Closed walks for free fermions on the infinite stack of honeycomb layers

Each site has one fermion mode, and the number of particles is free. Letters name the sites of a cell, subscripts give the cell's coordinates, and H is the sum of h over all translations. Enclose the ground-state energy per cell, e₀, for
  h = (−a₀₀₀†b₀₀₀ − b₀₀₀†a₁₀₀ − b₀₀₀†a₀₁₀ − a₀₀₀†a₀₀₁ − b₀₀₀†b₀₀₁ + h.c.)

Bounds, including intermediate ones, are rounded outwards (lower ones down, upper ones up). Percentages come from the rounded numbers as printed.

Let T be the one-particle matrix, with traces per cell. Filling its negative levels gives e₀ = (tr T − S)/2, with S = tr |T|. S is bounded through the traces of powers of T, which are sums over closed walks. Here tr T = 0. Applied to each site's unit vector, T, T² and T³ give the nonzero amplitudes (with × marking repeats)
  site a (and b, in another order): {−1 ×5}, {1 ×8, 2 ×6, 5}, {−12 ×2, −11 ×3, −3 ×18, −2 ×3, −1 ×8}
Their squared norms add up to tr T² = 2·5 = 10, tr T⁴ = 2·57 = 114 and tr T⁶ = 2·833 = 1666. By Hölder's inequality, √((tr T²)³/tr T⁴) ≤ S ≤ √(n tr T²) for n sites. That is √(10³/114) ≤ S ≤ √(2·10), or 2.9617 ≤ S ≤ 4.4722.

By the rows' sums of absolute values, every level has a size x between 0 and 5. Sum over the levels a polynomial that is nonnegative there, and whose only odd power is x:
  (x − 2)²(5 − x)(x + 9) = −x⁴ + 57x² − 196x + 180, so S ≤ (−114 + 57·10 + 180·2)/196 = 204/49 ≤ 4.1633
  (x² − 5x + 5)²(x² + 10x + 30) = x⁶ − 35x⁴ + 575x² − 1250x + 750, so S ≤ (1666 − 35·114 + 575·10 + 750·2)/1250 = 3.9408
  x(x − 3)²(5 − x)(11x² + 121x + 384) = −11x⁶ + 518x⁴ − 9531x² + 17280x, so S ≥ (11·1666 − 518·114 + 9531·10)/17280 = 6823/2160 ≥ 3.1587
Finally, e₀ = −S/2.

Hence −1.9704 ≤ e₀ ≤ −1.5793, a gap of 25% of the upper bound's depth below the spectrum's mean (at 0). A grid of wavevectors gives −1.83 (uncertified).